Raising a lower bound one operator at a time: one C–N π bond and two lone pairs of oxazole

Oxazole (C₃H₃NO, SMILES c1cocn1, with its heavy atoms numbered from the left). Bond lengths in Å: C4–N 1.29. We keep 6 electrons in 4 atom-centred combinations of RHF/6-31G orbitals, and freeze the other 30. They are 1 = sp(O), 2 = p(O), 3 = p(C4), 4 = p(N).

Let a_p and b_p remove an up and a down electron from orbital p, and E_pq = a_p†a_q + b_p†b_q. Then H = Σ h_pq E_pq + ½ Σ (pq|rs) (E_pq E_rs − δ_qr E_ps) is defined by these rounded integrals, with h_pq = h_qp and (pq|rs) = (qp|rs) = (rs|pq). Any others are set to zero. That can drop small repulsion integrals, apart from their mean field, which we add to h. With that and the rounding, this H is only a model of the active space. Energies are in millihartree.
h11 = −3433, h22 = −3137, h33 = −2037, h44 = −1765, h23 = −138, h24 = −21, h34 = −134
(11|11) = 902, (11|22) = 711, (11|33) = 307, (11|44) = 212, (22|22) = 758, (22|33) = 333, (22|44) = 237, (33|33) = 596, (33|44) = 341, (44|44) = 675
(12|12) = 86, (13|13) = 2, (23|23) = 3, (24|24) = 3, (34|34) = 5
(11|23) = −5, (11|24) = 19, (11|34) = −8, (22|23) = −2, (22|24) = 19, (22|34) = −8, (33|23) = 2, (33|24) = 7, (33|34) = −8, (44|23) = −6, (44|24) = 18, (44|34) = −12
(12|13) = −5, (12|14) = 4

E₀ is the lowest energy of this finite-basis H for N↑ = 3 up and N↓ = 3 down electrons. Write u_p = a_p†a_p and d_p = b_p†b_p for the occupations. ⟨H⟩ is linear in the moments, the expectation values of normal-ordered products, which make up the reduced density matrices (RDMs). As H is real, we can take the state to be real, so that a product and its adjoint have the same moment. We also average every state over exchanging up and down, so that ⟨d1⟩ = ⟨u1⟩ and so on. Minimizing ⟨H⟩ over all values of the moments that meet a chosen set of necessary conditions is a semidefinite program, and gives a lower bound (the variational 2-RDM method, or bootstrap).

The N-representability conditions that we impose are:
- Sum rules: ⟨(N↑ − 3)X⟩ = ⟨(N↓ − 3)X⟩ = 0, where X is 1, a_p†a_q or b_p†b_q.
- Products of occupations have the moments of some probability distribution over determinants. Any other moment has the box bounds ±0.5.
- The square O†O has ⟨O†O⟩ ≥ 0 for every real combination O of the operators in a chosen basis, so that their moment matrix ⟨A†B⟩ is positive semidefinite. It has a block for each way of changing N↑ and N↓, up to exchanging them: a†a (with b†b and 1), a†b, aa, ba, a†a†, a†b†, a and a†. Complete blocks give the P (pair), Q (hole pair) and G (particle–hole) conditions. With only two holes, Q alone would already be exact.

This H is small enough to diagonalize, so we do that first. To make a trial state, we take the main kets of the exact lowest state, and optimize and round their amplitudes. This trial state, which we don't normalize, gives an upper bound. In its kets, pq creates the singlet pair a_p†b_q† + a_q†b_p†, and pp creates a_p†b_p†.
ψ = 200|11 22 34⟩ + 173|11 22 44⟩ + 110|11 22 33⟩ + 78|11 23 44⟩ − 77|11 24 33⟩ + 19|11 33 44⟩
Its energy is U ≈ −10423.145, and its correlation energy, counted from the determinant of its most occupied natural orbitals, is 24. The orbitals hold 2.00, 1.83, 0.96 and 1.21 electrons. By the gap we mean U minus the lower bound, and by a gain or loss a rise or fall of the lower bound. We also solve with complete blocks beforehand, and use that bound and E₀ to judge our progress and decide when to stop.

We start with the operators that act on a single orbital:
Complete blocks: a, a†
Block a†a: 1, u1, u2, u3, u4, d1, d2, d3, d4
Block a†b: a1†b1, a2†b2, a3†b3, a4†b4
Block ba: b1a1, b2a2, b3a3, b4a4
Block a†b†: a1†b1†, a2†b2†, a3†b3†, a4†b4†
The bound is then −10640.7.

At each step we look for single operators or small groups that would rule out the current minimizer, and shortlist them, mainly by cheap estimates that use ψ. We try each candidate by solving again, and keep the one that raises the bound most per operator. Those that we show or work through are picked afterwards: the winner, and a sample that favours large gains and violations. Choices are made before rounding, and ties or very near ties are broken arbitrarily. Gains, losses and computed bounds follow from the rounded gaps, so a very small gain or loss shows as zero. Moments, matrix entries, weights and other diagnostics are each rounded from unrounded values, so they can disagree in the last digits, or show as zero when small. Numbers are computed in floating point unless they are called proved. Proved bounds are rounded outwards, and the windows between them come from the printed numbers, as do percentages. By the minimizer we mean the optimal moments, taken near their analytic centre if they aren't unique.

The dual solution is a certificate: it writes ⟨H⟩ as the bound plus nonnegative terms, such as weighted squares. A term's slack is its value in ψ, so the slacks add up to the gap and show where the bound, or ψ, falls short. In a tight certificate, an operator's square can therefore have a large weight only if the operator nearly annihilates ψ. A certificate's split into squares isn't unique, so squares that we quote in different places can come from different splits.

Step 1. The gap is 217.6. We try 36 candidates, and show 11.
Slack in each block or other part of the certificate, leaving out any that rounds to zero: box bounds 104, determinants 36, a†a 1, a†b 9, ba 1, a†b† 37, a† 30.
Terms with most slack, taking at most one from each block: the square of a4†b4† + 0.64 a3†b3† + 0.26 a2†b2† + 0.08 a1†b1† with weight 108 has 37; the square of a4† + 0.93 a3† − 0.37 a2† with weight 358 has 27.
(a) The minimizer has ⟨d3a2†a4⟩ = 0.5 (−0.07 in ψ; coefficient 28 in ⟨H⟩, counting every term with this moment), ⟨u1a2†a4⟩ = −0.5 (−0.17 in ψ; coefficient 60 in ⟨H⟩), ⟨u1⟩ = 1.00, ⟨u2⟩ = 0.94, ⟨u3⟩ = 0.56, ⟨u1d3⟩ = 0.56 and ⟨u2u4⟩ = 0.44. For O = a4†a2 − d3 + 0.8 u1,
⟨O†O⟩ = [⟨u2⟩ − ⟨u2u4⟩] + ⟨u3⟩ + 0.64⟨u1⟩ − 2⟨d3a2†a4⟩ + 1.6⟨u1a2†a4⟩ − 1.6⟨u1d3⟩ = 0.50 + 0.56 + 0.64 − 1.00 − 0.80 − 0.90 = −1.00, against 0.60 in ψ.
Adding a4†a2 would constrain ⟨d3a2†a4⟩, ⟨u1a2†a4⟩, ⟨d2a2†a4⟩ and ⟨d1a2†a4⟩, whose box-bound terms have slack 25 + 10 + 1 + 1 = 37. It gains 39.4.
(b) The minimizer has ⟨d1a2†a4⟩ = −0.5 (−0.17 in ψ; coefficient 76 in ⟨H⟩) and ⟨u1u3⟩ = 0.56. For O = u3 − b4†b2 − 0.8 u1,
⟨O†O⟩ = ⟨u3⟩ + [⟨u2⟩ − ⟨u2u4⟩] + 0.64⟨u1⟩ − 2⟨d3a2†a4⟩ − 1.6⟨u1u3⟩ + 1.6⟨d1a2†a4⟩ = 0.56 + 0.50 + 0.64 − 1.00 − 0.90 − 0.80 = −1.00, against 0.60 in ψ.
Adding b4†b2 would constrain ⟨d3a2†a4⟩, ⟨u1a2†a4⟩, ⟨d2a2†a4⟩ and ⟨d1a2†a4⟩, whose box-bound terms have slack 25 + 10 + 1 + 1 = 37. It gains 39.4.
Gains from other candidates: a2†a3 → 30.8; b2†b3 → 30.8; b2†b4 → 36.1; a2†b3 → 20.9; a2†b4 → 17.2; a4†b3 → 0.0; b3a4 → 17.7; a2†b3† → 30.6; a4†b2† → 16.4.
We keep a4†a2, which moves an electron from p(O) to p(N). The new certificate has a4†a2 in the square of u2 − 0.37 a4†a2 + 0.07 d3 − 1.05 + …, with weight 930.

In tables, O combines the new operators, and perhaps some already in the basis, so that its square has a negative average at the minimizer.

Step 2. The gap is 178.2. We try 33 candidates, and show 9.
The off-diagonal moments that lower the minimizer's energy most, relative to ψ, are ⟨a3†a4⟩ = 0.47 (0.43 in ψ; coefficient −536 in ⟨H⟩), ⟨d4a3†a4⟩ = 0.5 (0.28 in ψ; coefficient −48 in ⟨H⟩) and ⟨a1†b2†b1a3⟩ = 0.5 (0.00 in ψ; coefficient −20 in ⟨H⟩).
The minimizer has ⟨d4a3†a4⟩ = 0.5 (0.28 in ψ; coefficient −48 in ⟨H⟩), ⟨u3d4⟩ = 0.5 (0.36 in ψ), ⟨u3⟩ = 0.50, ⟨u4⟩ = 0.55 and ⟨u3u4⟩ = 0.06. For O = u4 − 0.8 b4†b3 − 0.7 d3,
⟨O†O⟩ = ⟨u4⟩ + 0.64[⟨u3⟩ − ⟨u3u4⟩] + 0.49⟨u3⟩ − 1.6⟨d4a3†a4⟩ − 1.4⟨u3d4⟩ = 0.55 + 0.28 + 0.25 − 0.80 − 0.70 = −0.42, against 0.15 in ψ.
Adding b4†b3 gains 7.1.
Other candidates:
add | O | ⟨O†O⟩ | in ψ | gain
a1†a2, a2†a1, b1†b3 | b1†b3 − 0.7 a1†a2 − 0.7 a2†a1 | −1.4 | 0.04 | 19.9
a2†a3 | a2†a3 − 0.7 u4 + 0.7 d3 | −1.3 | 0.14 | 30.2
b2†b3 | b2†b3 + 0.7 u3 − 0.7 d4 | −1.3 | 0.14 | 30.2
a2†b3 | a1†b1 + a2†b3 | −1.0 | 0.04 | 22.6
a3†b4 | a3†b4 + 0.7 a4†b4 | −0.43 | 0.011 | 7.0
b2a3 | b3a3 + 0.6 b2a3 | −0.41 | 0.46 | 7.7
a2†b3† | a2†b3† + a3†b3† | −1.3 | 0.06 | 30.6
a3†b2† | a3†b2† + a3†b3† | −1.3 | 0.06 | 30.6
We keep a2†b3†, which puts a pair into p(O) and p(C4). The operator a2†b3† + 0.4 a3†b3† puts an electron into the bonding combination of p(O) and p(C4), φ2 + 0.4φ3 (where φ_p is orbital p), which already holds 1.00 up electrons. So its square averages to only 0.00053 in ψ, against 0.042 for a2†b3† alone. The new certificate has a2†b3† in the square of a3†b3† − 0.71 a1†b1† + 0.43 a2†b2† + 0.07 a2†b3†, with weight 195, and its cross terms with a2†b3† supply all of the coefficient −20 of ⟨a1†b1†b3a2⟩ in ⟨H⟩.

Step 3. The gap is 147.6. We try 33 candidates, and show 9.
Terms with most slack: the square of a4†b4† + 0.88 a3†b3† + 0.29 a2†b2† + 0.07 a1†b1† + … with weight 160 has 76; the square of a3† + 0.81 a4† + 0.67 a2† with weight 427 has 15.
(a) The minimizer has ⟨a2†b3†b2a3⟩ = −0.17 (0.04 in ψ; coefficient 6 in ⟨H⟩), ⟨u2⟩ = 0.94, ⟨u3⟩ = 0.50 and ⟨u2d3⟩ = 0.50. For O = a2†b3† + a3†b2†,
⟨O†O⟩ = 2[1 − ⟨u2⟩ − ⟨u3⟩ + ⟨u2d3⟩] + 2⟨a2†b3†b2a3⟩ = 0.12 − 0.34 = −0.22, against 0.17 in ψ.
Adding a3†b2† gains 1.3.
(b) The minimizer has ⟨d4a3†a4⟩ = 0.5 (0.28 in ψ; coefficient −48 in ⟨H⟩), ⟨u3d4⟩ = 0.50 (0.36 in ψ), ⟨u4⟩ = 0.55 and ⟨u3u4⟩ = 0.06. For O = d4 − 0.8 a4†a3 − 0.7 u3,
⟨O†O⟩ = ⟨u4⟩ + 0.64[⟨u3⟩ − ⟨u3u4⟩] + 0.49⟨u3⟩ − 1.6⟨d4a3†a4⟩ − 1.4⟨u3d4⟩ = 0.55 + 0.28 + 0.25 − 0.80 − 0.70 = −0.42, against 0.15 in ψ.
Adding a4†a3 gains 14.9.
Gains from other candidates: a3†a4 → 0.4; b2†b3 → 11.2; b3†b2 → 13.1; a2†b3 → 14.7; a3†b2 → 13.1; b3a2 → 0.6; a4†b2† → 8.0.
We keep a4†a3, which moves an electron from p(C4) to p(N). The new certificate has a4†a3 in the square of u3 + 0.94 a4†a3 + 0.04 a4†a2 − 0.98 + …, with weight 344, and its cross terms with a4†a3 supply all of the coefficient −24 of ⟨u4a2†a3⟩ in ⟨H⟩.

Step 4. The gap is 132.7. We try 31 candidates, and show 10.
(a) The minimizer has ⟨d3a3†a4⟩ = 0.47 (0.19 in ψ; coefficient −32 in ⟨H⟩), ⟨u3d3⟩ = 0.00 (0.17 in ψ), ⟨u3d4⟩ = 0.50 (0.36 in ψ), ⟨u3⟩ = 0.50, ⟨u4⟩ = 0.56, ⟨u3u4⟩ = 0.06 and ⟨a3†a4⟩ = 0.47. For O = a3†a4 − d3 − 0.6 u3 + 0.6 u4,
⟨O†O⟩ = [⟨u4⟩ − ⟨u3u4⟩] + 1.36⟨u3⟩ + 0.36⟨u4⟩ − 2⟨d3a3†a4⟩ − 1.2⟨a3†a4⟩ + 1.2⟨u3d3⟩ − 1.2⟨u3d4⟩ − 0.72⟨u3u4⟩ = 1.38 (diagonal) − 2.15 (cross terms) = −0.77, against 0.20 in ψ.
Adding a3†a4 gains 82.6.
(b) The minimizer has ⟨d4a3†a4⟩ = 0.06 (0.28 in ψ; coefficient −48 in ⟨H⟩) and ⟨u4d4⟩ = 0.12 (0.29 in ψ). For O = a4†b4† + 0.6 a3†b4†,
⟨O†O⟩ = [1 − 2⟨u4⟩ + ⟨u4d4⟩] + 0.36[1 − ⟨u3⟩ − ⟨u4⟩ + ⟨u3d4⟩] + 1.2[⟨d4a3†a4⟩ − ⟨a3†a4⟩] = 0.00 + 0.16 − 0.49 = −0.33, against 0.001 in ψ.
Adding a3†b4† gains 72.5.
Gains from other candidates: a2†a3 → 3.8; a3†a2 → 6.4; a3†a4, b3†b4 and b4†b3 → 91.8; b2†b3 → 3.7; b3†b4 → 67.8; a3†b4 → 0.4; b3a4 → 33.0; a4†b3† → 77.2.
We keep a3†a4, which moves an electron from p(N) to p(C4). The new certificate has a3†a4 in the square of u3 + 0.88 a4†a3 − 0.85 u4 − 0.82 a3†a4 + 0.47 + …, with weight 218, and its cross terms with a3†a4 supply −523 of the coefficient −536 of ⟨a3†a4⟩ in ⟨H⟩.

Step 5. The gap is 50.1. We try 29 candidates, and show 8.
Slack by part: box bounds 28, a†a 7, a†b 9, a†b† 4, a† 2.
Off the diagonal, the energy is lowered most by ⟨a1†b2†b1a3⟩ = 0.5 (0.00 in ψ; coefficient −20 in ⟨H⟩), ⟨d4a2†a3⟩ = 0.5 (0.10 in ψ; coefficient −24 in ⟨H⟩) and ⟨a2†a3⟩ = 0.225 (0.207 in ψ; coefficient −552 in ⟨H⟩).
add | O | ⟨O†O⟩ | in ψ | gain
a2†a3 | a2†a3 − 0.8 d4 + 0.5 d1 | −0.73 | 0.28 | 8.2
b2†b3 | b2†b3 − 0.8 u4 + 0.5 u1 | −0.73 | 0.28 | 6.3
b3†b4 | b3†b4 − 0.9 u2 + 0.9 a3†a4 + 0.8 a4†a3 | −0.84 | 0.63 | 9.2
a2†b3 | a1†b1 + a2†b3 | −1.0 | 0.04 | 12.7
a3†b2 | a1†b1 + 0.6 a3†b2 | −0.43 | 0.17 | 14.9
b4a3, b3a4 | b4a3 + b3a4 − b4a4 | −0.61 | 0.44 | 7.6
a1†b2†, a3†b1†, a4†b1† | a1†b2† − 0.7 a3†b1† + 0.7 a4†b1† | −1.4 | 0 | 18.0
a4†b2† | a1†b1† + a4†b2† | −1.0 | 0.04 | 8.7
We keep a3†b2, which moves an electron from p(O) to p(C4) and flips its spin. The operator a3†b2 + 2.5 a2†b2 puts an electron into the bonding combination of p(C4) and p(O), φ3 + 2.5φ2, which already holds 1.00 up electrons. So its square averages to only 0.0037 in ψ, against 0.48 for a3†b2 alone. The new certificate has a3†b2 in the square of a2†b2 + 0.43 a3†b2 + 0.03 a1†b1 + …, with weight 697, and its cross terms with a3†b2 supply all of the coefficient −20 of ⟨a1†b2†b1a3⟩ in ⟨H⟩.

Step 6. The gap is 35.2. We try 29 candidates.
Terms with most slack: 16(0.5 + ⟨a1†b2†b1a4⟩) has 8; 16(0.5 + ⟨a1†b1†b4a2⟩) has 8.
Off the diagonal, the energy is lowered most by ⟨d4a2†a3⟩ = 0.5 (0.10 in ψ; coefficient −24 in ⟨H⟩), ⟨a1†b2†b1a4⟩ = −0.5 (0.00 in ψ; coefficient 16 in ⟨H⟩) and ⟨a1†b1†b4a2⟩ = −0.5 (0.00 in ψ; coefficient 16 in ⟨H⟩).
As a check, we then solve for each operator not yet in block a†a, with these gains: a1†a2 → 0.0; a1†a3 → 0.0; a1†a4 → 0.0; a2†a1 → 0.0; a2†a3 → 5.3; a2†a4 → 5.2; a3†a1 → 0.0; a3†a2 → 4.4; a4†a1 → 0.0; b1†b2 → 0.0; b1†b3 → 0.0; b1†b4 → 0.0; b2†b1 → 0.0; b2†b3 → 4.3; b2†b4 → 4.2; b3†b1 → 0.0; b3†b2 → 4.2; b3†b4 → 7.1; b4†b1 → 0.0; b4†b2 → 1.3; b4†b3 → 7.9.
And for each not yet in block a†b: a1†b2 → 0.0; a1†b3 → 0.0; a1†b4 → 0.0; a2†b1 → 0.0; a2†b3 → 1.0; a2†b4 → 9.0; a3†b1 → 0.0; a3†b4 → 6.2; a4†b1 → 0.0; a4†b2 → 8.6; a4†b3 → 3.3.
And for each not yet in block a†b†: a1†b2† → 0.0; a1†b3† → 0.0; a1†b4† → 0.0; a2†b1† → 0.0; a2†b4† → 9.1; a3†b1† → 0.0; a3†b2† → 0.1; a3†b4† → 4.0; a4†b1† → 0.0; a4†b2† → 8.5; a4†b3† → 5.5.
The best of these is also the best of our candidates. We keep a2†b4†, which puts a pair into p(O) and p(N). The operator a2†b4† + 0.9 a2†b3† puts an electron into the bonding combination of p(N) and p(C4), φ4 + 0.9φ3, which already holds 0.97 down electrons. So its square averages to only 0.00032 in ψ, against 0.040 for a2†b4† alone. The new certificate has a2†b4† in the square of a2†b2† + 0.46 a2†b3† + 0.34 a1†b1† + 0.14 a2†b4† + …, with weight 164, and its cross terms with a2†b4† supply all of the coefficient 16 of ⟨a1†b1†b4a2⟩ in ⟨H⟩.

Step 7. The gap is 26.14. We try 26 candidates, and show 9.
(a) The minimizer has ⟨a3†b4†b3a4⟩ = −0.32 (0.27 in ψ; coefficient 10 in ⟨H⟩), ⟨u2⟩ = 0.91, ⟨u3⟩ = 0.48, ⟨u3u4⟩ = 0.09, ⟨u2a3†a4⟩ = 0.41 and ⟨d2a3†a4⟩ = 0.40. For O = a4†a3 + b4†b3 − 0.7 u2,
⟨O†O⟩ = 2[⟨u3⟩ − ⟨u3u4⟩] + 0.49⟨u2⟩ + 2⟨a3†b4†b3a4⟩ − 1.4⟨u2a3†a4⟩ − 1.4⟨d2a3†a4⟩ = 0.78 + 0.45 − 0.64 − 0.57 − 0.56 = −0.54, against 0.65 in ψ.
Adding b4†b3 gains 7.29.
(b) The minimizer has ⟨a1†b2†b1a4⟩ = −0.5 (0.00 in ψ; coefficient 16 in ⟨H⟩), ⟨u1⟩ = 1.00, ⟨u4⟩ = 0.60, ⟨u1d1⟩ = 1.00 and ⟨u2d4⟩ = 0.56. For O = a1†b1 − a2†b4,
⟨O†O⟩ = [⟨u1⟩ − ⟨u1d1⟩] + [⟨u4⟩ − ⟨u2d4⟩] + 2⟨a1†b2†b1a4⟩ = 0.00 + 0.04 − 1.00 = −0.96, against 0.04 in ψ.
Adding a2†b4 gains 10.62.
Gains from other candidates: a2†a3 → 7.53; a3†a2 → 7.38; b2†b3 → 8.88; b2†b4 → 4.54; a4†b2 → 7.68; b4a3 and b3a4 → 6.26; a4†b3† → 5.99.
We keep a2†b4, which moves an electron from p(N) to p(O) and flips its spin. The operator a2†b4 − 0.4 a4†b4 puts an electron into the combination of orbitals φ2 − 0.4φ4, which already holds 0.99 up electrons. So its square averages to only 0.0010 in ψ, against 0.044 for a2†b4 alone. The new certificate has a2†b4 in the square of a2†b4 − 0.38 a4†b4 − 0.03 a1†b1 + …, with weight 272, and its cross terms with a2†b4 supply all of the coefficient 16 of ⟨a1†b2†b1a4⟩ in ⟨H⟩.

Step 8. The gap is 15.52. We try 26 candidates, and show 12.
Slack by part: box bounds 1.6, a†a 5.2, a†b 7.5, a†b† 1.2.
(a) The minimizer has ⟨a2†b4†b3a4⟩ = 0.02 (−0.11 in ψ; coefficient 0 in ⟨H⟩), ⟨a2†b3†b4a4⟩ = 0.02 (−0.06 in ψ; coefficient 0 in ⟨H⟩), ⟨d2a3†a4⟩ = 0.428 (0.39 in ψ; coefficient −32 in ⟨H⟩), ⟨u2⟩ = 0.91, ⟨u3⟩ = 0.48, ⟨u4⟩ = 0.61, ⟨u2u4⟩ = 0.52, ⟨u3u4⟩ = 0.09 and ⟨a2†a4⟩ = −0.175. For O = b2†b4 + 0.8 d2 − 0.7 a4†a3 − 0.6 a3†a4,
⟨O†O⟩ = [⟨u4⟩ − ⟨u2u4⟩] + 0.64⟨u2⟩ + 0.49[⟨u3⟩ − ⟨u3u4⟩] + 0.36[⟨u4⟩ − ⟨u3u4⟩] + 1.6⟨a2†a4⟩ − 1.4⟨a2†b3†b4a4⟩ − 1.2⟨a2†b4†b3a4⟩ − 2.08⟨d2a3†a4⟩ = 1.051 (diagonal) − 1.222 (cross terms) = −0.171, against 0.18 in ψ.
Adding b2†b4 gains 2.36.
(b) The minimizer has ⟨d4a2†a3⟩ = 0.5 (0.10 in ψ; coefficient −24 in ⟨H⟩), ⟨d1a2†a3⟩ = −0.19 (0.21 in ψ; coefficient −20 in ⟨H⟩), ⟨u1⟩ = 1.00, ⟨u1u4⟩ = 0.61 and ⟨u2u3⟩ = 0.39. For O = b2†b3 − 0.8 u4 + 0.5 u1,
⟨O†O⟩ = [⟨u3⟩ − ⟨u2u3⟩] + 0.64⟨u4⟩ + 0.25⟨u1⟩ − 1.6⟨d4a2†a3⟩ + ⟨d1a2†a3⟩ − 0.8⟨u1u4⟩ = 0.09 + 0.39 + 0.25 − 0.80 − 0.19 − 0.49 = −0.75, against 0.28 in ψ.
Adding b2†b3 gains 11.85.
Gains from other candidates: a2†a3 → 4.90; a2†a4 → 4.84; b4†b2 → 0.69; a3†b4 → 8.47; a4†b2 → 4.24; b4a3, b2a4 and b3a4 → 9.22; b4a3 and b3a4 → 7.04; a1†b2† and a1†b3† → 1.61; a3†b4† → 11.34; a4†b3† → 3.80.
We keep b2†b3, which moves an electron from p(C4) to p(O). To see why b2†b3 and d4 go together, note that b2†b3|11 24 33⟩ = −d4|11 22 34⟩. These kets have amplitudes −77 and 200 in ψ, so they cancel in b2†b3 − 0.39 d4. Its square averages to 0.015 in ψ, against 0.085 for b2†b3 alone. The new certificate has b2†b3 in the square of b2†b3 − 0.39 d4 − 0.37 d2 + 0.25 + …, with weight 192.

Step 9. The gap is 3.67. We try 22 candidates, and show 8.
Terms with most slack: the square of u4 + 0.53 a3†a4 − 0.51 a4†a3 − 0.47 + … with weight 582 has 2.0; the square of a1†b1 − 0.09 a2†b4 + 0.07 a2†b2 + 0.07 a3†b2 + … with weight 1115 has 0.8.
Off the diagonal, the energy is lowered most by ⟨a2†a3⟩ = 0.2104 (0.2075 in ψ; coefficient −552 in ⟨H⟩), ⟨a1†b2†b1a2⟩ = −0.007 (0.000 in ψ; coefficient 172 in ⟨H⟩) and ⟨a3†b4†b3a4⟩ = 0.18 (0.27 in ψ; coefficient 10 in ⟨H⟩).
add | O | ⟨O†O⟩ | in ψ | gain
a2†a3 | a2†a3 + 0.9 u1 − 0.85 u4 − 0.5 b2†b3 − 0.38 u2 − 0.36 a3†a4 | −0.0029 | 0.0062 | 0.01
a2†a4 | a2†a4 − 0.9 b2†b3 + 0.3 a3†a4 + 0.3 d4 | −0.050 | 0.022 | 1.14
a3†a2 | b2†b3 − 0.85 u2 + 0.44 d3 + 0.43 u1 − 0.3 a3†a2 | −0.0014 | 0.0014 | 0.60
a2†b3 | a2†b3 + 0.9 a1†b1 + 0.4 a3†b3 | −0.039 | 0.0011 | 1.08
a4†b2 | a1†b1 − 0.6 a2†b2 + 0.3 a4†b2 | −0.0058 | 0.0024 | 0.77
a4†b3 | a4†b3 + 0.8 a2†b2 + 0.6 a3†b3 + 0.4 a3†b2 | −0.075 | 0.0067 | 0.77
a2†a3†, a2†a4† | a2†a3† + a2†a4† | −0.0083 | 0 | 0.01
a3†b4† | a4†b4† + 0.5 a3†b4† | −0.021 | 0.0007 | 1.67
We keep a3†b4†, which puts a pair into p(C4) and p(N). The operator a3†b4† + 2.5 a2†b4† puts an electron into the bonding combination of p(C4) and p(O), φ3 + 2.5φ2, which already holds 1.00 up electrons. So its square averages to only 0.0004 in ψ, against 0.27 for a3†b4† alone. The new certificate has a3†b4† in the square of a2†b4† + 0.65 a3†b4† + 0.39 a4†b4† + 0.17 a3†b3† + …, with weight 206, and its cross terms with a3†b4† supply −149 of the coefficient −536 of ⟨a3†a4⟩ in ⟨H⟩.

Step 10. The gap is 1.995. We try 23 candidates, and show 14.
Slack by part: a†a 0.82, a†b 1.06, a†b† 0.12.
Terms with most slack: the square of a1†b1 − 0.08 a2†b2 + … with weight 1008 has 1.0; the square of u4 − 0.63 a4†a3 + 0.46 d4 − 0.71 + … with weight 421 has 0.6.
(a) The minimizer has ⟨a1†b2†b1a3⟩ = 0.021 (0.000 in ψ; coefficient −20 in ⟨H⟩), ⟨u2⟩ = 0.912, ⟨u3⟩ = 0.484, ⟨u1u2⟩ = 0.911 and ⟨u1u3⟩ = 0.483. For O = a1†a2 − b1†b3,
⟨O†O⟩ = [⟨u2⟩ − ⟨u1u2⟩] + [⟨u3⟩ − ⟨u1u3⟩] − 2⟨a1†b2†b1a3⟩ = 0.001 + 0.001 − 0.042 = −0.040, against 0 in ψ.
Adding a1†a2 and b1†b3 gains 1.172, though neither helps alone.
(b) The minimizer has ⟨u1⟩ = 0.999, ⟨u1d1⟩ = 0.998, ⟨u2d3⟩ = 0.441, ⟨u3d3⟩ = 0.17, ⟨d3a2†a3⟩ = 0.116 and ⟨a1†b3†b1a3⟩ = 0.005. For O = a1†b1 + 0.9 a2†b3 + 0.3 a3†b3,
⟨O†O⟩ = [⟨u1⟩ − ⟨u1d1⟩] + 0.81[⟨u3⟩ − ⟨u2d3⟩] + 0.09[⟨u3⟩ − ⟨u3d3⟩] − 1.8⟨a1†b2†b1a3⟩ − 0.6⟨a1†b3†b1a3⟩ − 0.54⟨d3a2†a3⟩ = 0.001 + 0.035 + 0.028 − 0.038 − 0.003 − 0.063 = −0.040, against 0.0009 in ψ.
Adding a2†b3 gains 1.105.
(c) The minimizer has ⟨a2†b3†b2a4⟩ = 0 (−0.04 in ψ; coefficient 0 in ⟨H⟩). For A = a2†b4†, B = a3†b2† and C = a3†b4†,
⟨A†A⟩ = 1 − ⟨u2⟩ − ⟨u4⟩ + ⟨u2d4⟩ = 0.04
⟨A†B⟩ = ⟨a2†b3†b2a4⟩ = 0, ⟨B†B⟩ = 1 − ⟨u2⟩ − ⟨u3⟩ + ⟨u2d3⟩ = 0.04
⟨A†C⟩ = −⟨a2†a3⟩ + ⟨d4a2†a3⟩ = −0.106, ⟨B†C⟩ = −⟨a2†a4⟩ + ⟨d3a2†a4⟩ = 0.112, ⟨C†C⟩ = 1 − ⟨u3⟩ − ⟨u4⟩ + ⟨u3d4⟩ = 0.27
So O = A − B + 0.7C has ⟨O†O⟩ = −0.093, against 0.0015 in ψ.
Adding a3†b2† gains 0.154.
Gains from other candidates: a1†a2 and b1†b2 → 1.168; a2†a3 → 0.088; a2†a4 → 0.198; a3†a2 → 0.381; b2†b4 → 0.264; b3†b4 → 0.074; b4†b3 → 0.361; a4†b2 → 0.967; a4†b3 → 0.196; b4a3, b2a4 and b3a4 → 0.235; a4†b3† → 0.277.
We keep a2†b3, which moves an electron from p(C4) to p(O) and flips its spin. Note that a2†b3|11 24 33⟩ = a3†b3|11 22 34⟩. These kets have amplitudes −77 and 200 in ψ, so they cancel in a2†b3 + 0.39 a3†b3. Its square averages to 0.00090 in ψ, against 0.043 for a2†b3 alone. The new certificate has a2†b3 in the square of a2†b3 + 0.58 a1†b1 − 0.44 a2†b4 + 0.19 a3†b3 + …, with weight 70.

Step 11. The gap is 0.890. We try 23 candidates.
Terms with most slack: the square of u4 − 0.53 a4†a3 + 0.5 d4 − 1.21 + … with weight 574 has 0.40; the square of a1†b1† + 0.66 a2†b2† + 0.4 a2†b3† + 0.2 a3†b3† + … with weight 609 has 0.13.
As a check, we then solve for each operator not yet in block a†a, with these gains: a1†a2 → 0.000; a1†a3 → 0.000; a1†a4 → 0.000; a2†a1 → 0.000; a2†a3 → 0.097; a2†a4 → 0.243; a3†a1 → 0.000; a3†a2 → 0.394; a4†a1 → 0.000; b1†b2 → 0.000; b1†b3 → 0.000; b1†b4 → 0.000; b2†b1 → 0.000; b2†b4 → 0.274; b3†b1 → 0.000; b3†b2 → 0.015; b3†b4 → 0.103; b4†b1 → 0.000; b4†b2 → 0.037; b4†b3 → 0.287.
And for each not yet in block a†b: a1†b2 → 0.000; a1†b3 → 0.000; a1†b4 → 0.000; a2†b1 → 0.000; a3†b1 → 0.000; a3†b4 → 0.677; a4†b1 → 0.000; a4†b2 → 0.349; a4†b3 → 0.491.
And for each not yet in block a†b†: a1†b2† → 0.000; a1†b3† → 0.000; a1†b4† → 0.000; a2†b1† → 0.000; a3†b1† → 0.000; a3†b2† → 0.293; a4†b1† → 0.000; a4†b2† → 0.116; a4†b3† → 0.320.
The best of these is also the best of our candidates. We keep a3†b4, which moves an electron from p(N) to p(C4) and flips its spin. Note that a3†b4|11 22 44⟩ = −a4†b4|11 22 34⟩. These kets have amplitudes 173 and 200 in ψ, so they cancel in a3†b4 + 0.86 a4†b4. Its square averages to 0.0010 in ψ, against 0.25 for a3†b4 alone. The new certificate has a3†b4 in the square of a3†b4 + 0.82 a4†b4 − 0.47 a2†b3 − 0.18 a3†b3 + …, with weight 425, and its cross terms with a3†b4 supply −151 of the coefficient −536 of ⟨a3†a4⟩ in ⟨H⟩.

With 11 operators added, the bound is −10423.358 and the gap is 0.213. We stop here, because little is left to gain in this way.

Gains from completing one block: a†a → 0.175; a†b → 0.171; aa → 0.000; ba → 0.014; a†a† → 0.054; a†b† → 0.171.
Completing every block, which gives all of P, Q and G, would leave a gap of 0.038. Adding the T1 and T2 conditions as well, ⟨O†O + OO†⟩ ≥ 0 for every cubic O, would leave 0.038.

To see which of the first 10 choices still matter, we take each out of the final basis in turn:
operators | gain when added | loss if removed now
a4†a2 | 39.4 | 10.46
a2†b3† | 30.6 | 10.34
a4†a3 | 14.9 | 0.026
a3†a4 | 82.6 | 0.024
a3†b2 | 14.9 | 1.030
a2†b4† | 9.1 | 9.18
a2†b4 | 10.62 | 8.45
b2†b3 | 11.85 | 0.733
a3†b4† | 1.67 | 2.047
a2†b3 | 1.105 | 1.366

A cheaper search takes the candidate with the highest score per operator at each step, without trying the others. Let −v be the lowest eigenvalue that the candidate's block would have at the minimizer, and s the average in ψ of that eigenvector's square. From the same start, each score picks up to 11 operators, and stops sooner if it finds no candidate that fits. These are its picks, and the gap after each:
By the violation v: a2†a3 → 186.8; b2†b4 → 150.8; a2†b4 → 138.5; a2†b3 → 112.2; a3†b4 → 104.6; a4†b3 → 36.4; a2†b4† → 25.69; a3†b2† → 13.07; a3†b2 → 0.849; a3†b4† → 0.064; a4†b2 → 0.041.
By the relative violation v/(v + s): a2†b3† → 187.0; a2†b3 → 175.2; a2†b4† → 158.8; a2†b4 → 126.8; a4†b3† → 105.1; a3†b4 → 20.28; a3†b4† → 19.95; a3†b2† → 18.19; a2†a3 → 11.04; a3†b2 → 10.62; a4†b2 → 10.53.
By their product v²/(v + s): a2†a3 → 186.8; b2†b4 → 150.8; a2†b4 → 138.5; a2†b3 → 112.2; a3†b4 → 104.6; a4†b3 → 36.4; a2†b4† → 25.69; a3†b2† → 13.07; a3†b2 → 0.849; a3†b4† → 0.064; a4†b2 → 0.041.
The search above left 0.213 after 11 operators.

For a proof in whole numbers, we take the conditions that we chose, and leave out operators or split blocks wherever that loses little. We then search for whole numbers near their sum-of-squares certificate for 40⟨H⟩, by lattice reduction and simulated annealing. Each Gram matrix Z below is given by its lower triangle. It is positive semidefinite, since in Gaussian elimination no pivot is negative, and a zero pivot has only zeros beside it, and so Σ Z_AB ⟨A†B⟩ ≥ 0.

1: 77275
u2: −28856 12118
u3: −26954 11401 10740
u4: −23277 9449 8863 7492
d2: −12964 3698 3392 3234 3164
d4: −11899 3127 2843 2834 3123 3126
d3: −11527 3151 2867 2817 2914 2904 2719
b2†b3: 4054 −1610 −1548 −1211 −649 −552 −494 441
a4†a3: −1581 941 915 633 −10 −93 −69 −186 163
a3†a4: 1961 −941 −897 −686 −163 −101 −114 150 −113 92
a4†a2: 1421 −676 −640 −501 −118 −77 −90 87 −72 62 44
Pivots: 77275, 1343, 9.2, 44, 1.8, 0.10, 0.17, 0.04, 0.03, 0, 0.03

a1†b1: 40574
a2†b3: 1595 22244
a3†b4: 0 −7916 16894
a2†b4: −320 −17035 2107 14254
a4†b4: 0 −369 13806 −3605 13330
a3†b3: −80 8235 −3026 −6302 −200 3079
a2†b2: −3440 −498 0 360 −120 −120 355
a3†b2: −1195 −1461 870 1003 369 −530 142 146
Pivots: 40574, 22181, 14069, 69, 19, 0.11, 46, 0.06

a1†b1†: 68221
a4†b4†: 0 27027
a2†b2†: 3440 120 24851
a2†b3†: −400 0 1494 21111
a2†b4†: 320 −3608 478 −16862 14440
a3†b4†: 0 13680 916 −6116 3238 8805
a3†b3†: 80 200 −1341 9813 −8066 −2843 4770
Pivots: 68221, 27027, 24677, 21016, 374, 19, 0.15

Sum rules: (N↑ − 3)(2400 a2†a4 − 1280 a3†a4 − 800 b2†b3 + 3040 b2†b4 − 1280 b3†b4)
Subtract the averages of all these from 40⟨H⟩. For example, these coefficients of 40⟨H⟩ split as follows:
⟨a2†a3⟩: −22080 = 6666 (a†a) − 2056 (a†b) − 29090 (a†b†) + 2400 (sum rules)
⟨a2†a4⟩: −3360 = 1840 (a†a) + 2460 (a†b) + 6260 (a†b†) − 13920 (sum rules)
⟨a3†a4⟩: −21440 = 232 (a†a) − 40122 (a†b) + 12050 (a†b†) + 6400 (sum rules)
⟨u1a3†a4⟩: −1280 = −1280 (sum rules)
⟨d1a2†a4⟩: 3040 = 3040 (sum rules)
⟨d1a3†a4⟩: −1280 = −1280 (sum rules)
⟨u2a3†a4⟩: −1280 = −1280 (sum rules)
⟨d4a3†a4⟩: −1920 = −388 (a†a) − 27612 (a†b) + 27360 (a†b†) − 1280 (sum rules)
The part of the remainder that has only occupations is −246500 − 178772⟨u1⟩ − 97894⟨u2⟩ − 85928⟨u3⟩ − 48737⟨u4⟩ + 50000⟨u1u2⟩ + 24400⟨u1u3⟩ + 16960⟨u1u4⟩ + 8433⟨u1d1⟩ + 56880⟨u1d2⟩ + 24560⟨u1d3⟩ + 16960⟨u1d4⟩ − 1789⟨u2u3⟩ − 6380⟨u2u4⟩ − 1572⟨u2d2⟩ + 14833⟨u2d3⟩ + 6052⟨u2d4⟩ + 3601⟨u3u4⟩ + 16415⟨u3d3⟩ + 24049⟨u3d4⟩ + 7635⟨u4d4⟩.
Its lowest values on determinants, each averaged with its image under the exchange of up and down, are −416935 on u1u2u3d1d2d4, −416935 on u1u2u4d1d2d4, −416934.5 on u1u2u3d1d3d4, −416934.5 on u1u2u4d1d3d4, −416934 on u1u2u3d1d2d3 and −416924 on u1u3u4d1d3d4.
Every other moment cancels.
So E₀ ≥ −416935/40. The computed bound was −10423.358, so this shorter proof gives up 0.017.

With the trial state, we have proved −10423.375 ≤ E₀ ≤ −10423.145, a window of 0.230, or 1.0% of ψ's correlation energy. Our earlier diagonalization gave E₀ ≈ −10423.183, so the lower bound is off by 0.192 and the upper by 0.038.